Heat-bath dynamics of the paths of a 3-state Markov chain

A doubly infinite sequence of the letters a, b, c is a stationary Markov chain, whose transition matrix is [[3,1,1], [5,0,0], [1,1,3]]/5. At rate 1 each site is redrawn given all the others. Bound the generator's gap Δ in equilibrium.

All bounds are rounded outwards (lower ones down, upper ones up). The percentage width comes from the printed bounds, as does the percentage after “at least”, which is rounded down.

Minus the generator is H = Σhᵢ, with projectors hᵢ = 1 − (conditional average over site i). In each context, with a dot for that site, the odds of a:b:c are
9:5:1 in a·a
3:0:1 in a·b
1:0:1 in a·c
3:5:3 in c·a
1:0:3 in c·b
1:0:9 in c·c
Elsewhere its value is forced.
The moves connect all fillings of 2 or more sites, so only constants are invariant.

Path coupling gives Δ ≥ κ if a one-site difference between two copies always heals faster, by κ, than it spreads. The same update rule extends to forbidden configurations, so the copies may pass through those. The difference heals at rate 1, and spreads at the total variation by which it shifts a neighbour's law. When the site beyond is a, b, c, that is:
difference | left | right | worst total
a/b | 1/3, 0, 21/44 | 2/5, 1/4, 1/2 | 43/44
a/c | 13/30, 0, 69/110 | 18/55, 1/2, 2/5 | 62/55
b/c | 1/4, 0, 3/20 | 8/11, 3/4, 9/10 | 23/20
So κ = 1 − 23/20 = −3/20, which fails.

On 2 free sites (in parentheses) between fixed ones, the slowest blocks of H are
c(aa,ab,ac,ba,ca,cb,cc)a: [[744,−220,−44,−300,−180,0,0], [−396,935,−44,0,0,−495,0], [−396,−220,1210,0,0,0,−594], [−180,0,0,360,−180,0,0], [−180,0,0,−300,960,−300,−180], [0,−165,0,0,−180,525,−180], [0,0,−66,0,−180,−300,546]]/660, characteristic polynomial x(x − 2)²(6050x⁴ − 24200x³ + 34068x² − 19736x + 3843), eigenvalues 0, 0.402, 0.892, 1.11, 1.60, …
c(aa,ac,ba,ca,cc)b: [[215,−55,−100,−60,0], [−165,363,0,0,−198], [−60,0,120,−60,0], [−60,0,−100,325,−165], [0,−22,0,−55,77]]/220, characteristic polynomial x(x − 1)(x − 2)(110x² − 220x + 63), eigenvalues 0, 0.346, 1, 1.65, 2
c(aa,ac,ba,ca,cc)c: [[135,−55,−50,−30,0], [−55,154,0,0,−99], [−30,0,60,−30,0], [−30,0,−50,179,−99], [0,−11,0,−11,22]]/110, characteristic polynomial x(x − 1)(x − 2)(550x² − 1100x + 287), eigenvalues 0, 0.308, 1, 1.69, 2

A short certificate, checked exactly, is M = 0.58{h₁,h₂} + 0.42{h₂,h₃} + {h₁,h₃} + ΣᵢΣ_P aᵢ(P) Pᵢ ≥ 0, where h = ΣP, with one projector P for each context:
context | a₁, a₂, a₃ | 1 − Σa
a·a | 0.4, 0.2, 0.28 | 0.12
a·b | 0.2, 0.3, 0.38 | 0.12
a·c | 0.15, 0.45, 0.28 | 0.12
c·a | 0.45, 0.4, 0.03 | 0.12
c·b | 0.1, 0.65, 0.13 | 0.12
c·c | 0, 0.8, 0.08 | 0.12
The anticommutators have total weight 1 at each distance up to 2, as in H², and farther terms commute and have products ≥ 0. So the translates of M add up to at most H² − 0.12H, and Δ ≥ 0.12.

The transfer matrix on a, b, c is [[3,1,1], [5,0,0], [1,1,3]]/5. From (5x + 1)(5x − 2)(x − 1) = 0 its top eigenvalue is 1, with left vector (10, 3, 5) and right (1, 1, 1). So P(aa) = 1/3, P(ab) = 1/9, P(ac) = 1/9, P(ba) = 1/6, P(ca) = 1/18, P(cb) = 1/18, P(cc) = 1/6.

Upper bounds. A test function Σₓe^(ikx)uₓ gives Δ ≤ f/S, its Dirichlet form over its variance, per site. Below, [w] is 1 where the string w occurs and 0 elsewhere. For u = [c] at k = 0, f sums probability × rate × |change|² over one direction of each move that contributes: a(c→a)a 1/45 × 3/5 × 1; a(c→a)b 1/45 × 3/4 × 1; a(c→a)c 1/15 × 1/2 × 1; a(c→b)a 1/45 × 1/3 × 1; c(c→a)a 1/30 × 3/11 × 1; c(c→a)b 1/30 × 1/4 × 1; c(c→a)c 1/10 × 1/10 × 1; c(c→b)a 1/30 × 5/11 × 1. S is the Fourier sum of the covariances at all distances. The best few distinct bounds from each length of string, with k the best multiple of π/2 or π/3 for each u:
u | mean | covariance at distance 0, 1, … | k | S | f | Δ ≤
[a] | 5/9 | 20/81, 2/81, 2/81 | 0 | 10/27 | 1139/6600 | 0.466
[c] | 5/18 | 65/324, 29/324, 11/324 | 0 | 40/81 | 0.1133 | 0.230
[a] − [c] | 5/18 | 245/324, 83/324, 181/1620 | 0 | 265/162 | 631/1350 | 0.286
[b] − [c] | −1/9 | 35/81, 8/81, 22/405 | 0 | 65/81 | 0.263 | 0.328
[ba] | 1/6 | 5/36, −1/36, 1/180 | π | 5/24 | 31/297 | 248/495
[cc] | 1/6 | 5/36, 13/180, 29/900 | 0 | 7/18 | 233/2200 | 0.273
[aba] | 1/9 | 8/81, −1/81, 4/405 | π | 1/7 | 107/1080 | 0.694
[ccc] | 1/10 | 9/100, 1/20, 13/500 | 0 | 7/25 | 0.0927 | 0.332
Optimizing u on 2, 3, 4, 5, 6 sites (4, 10, 24, 58, 140 parameters, 0.1 s) gives Δ ≤ 0.224, 0.2125, 0.2116, 0.2113, 0.2112 at k = 0.

Lower bounds. Let εₘ be the least nonzero level of m consecutive terms with the worst fixed boundary. Terms more than 1 apart commute, so their products are ≥ 0, and ‖h‖ ≤ 1. Squaring the block and adding its translates, as Knabe did, then gives Δ ≥ (mεₘ − 1)/(m − 1). Gosset and Mozgunov's weights j(m + 1 − j) on the terms give (28/27)(ε₆ − 3/28) at m = 6. More flexibly, a semidefinite program makes Σᵢⱼhᵢhⱼ/(m − |i − j|) − γΣhᵢ/m + Y⊗1 − 1⊗Y ≥ 0 on the block, where Y acts on the excited states of m − 1 terms, within each class of strings that they connect. Over all translates Y cancels and only distant products are missing, so H² ≥ γH and Δ ≥ γ.
m | largest matrix | εₘ ≥ | that boundary | Knabe | Gosset–Mozgunov | unknowns in Y | γ | seconds
2 | 7 | 0.3084 | c…c | none | none | 10 | 0.0577 | 0.04
3 | 17 | 0.2547 | c…c | none | none | 87 | 0.190 | 0.07
4 | 41 | 0.2314 | c…c | none | 0.0373 | 577 | 0.2043 | 0.3
5 | 99 | 0.2214 | c…c | 0.0267 | 0.0859 | 3532 | 0.2089 | 13
6 | 239 | 0.2169 | c…c | 0.0602 | 0.113 | – | not run | 0.1

What mattered at m = 4. Each version of that inequality is limited by a worst block state (uncertified), whose products at distance 0, 1, … add up to about the best γ, in units of its energy. With Y = 0 it has 17, 38, 32, 13% of its energy on successive terms, whereas Y forces equal shares.
version | % of its energy in the leading contexts | products by distance | γ
Y = 0 | c·c: 35, c·a: 33, a·c: 23, a·a: 4, the rest: 5 | 1.000, −1.049, 0.044, 0.001 | none
no products beyond distance 1 | c·c: 39, c·a: 33, a·c: 20, a·a: 5, the rest: 3 | 1.0000, −0.9159 | 0.0841
full | a·c: 28, c·a: 27, c·c: 22, a·a: 11, the rest: 12 | 1.000, −0.847, 0.047, 0.004 | 0.2043

So 0.2089 ≤ Δ ≤ 0.2112, a width of 1.1% of the upper bound. The level ε₆ exceeds Δ by at least 2.6%.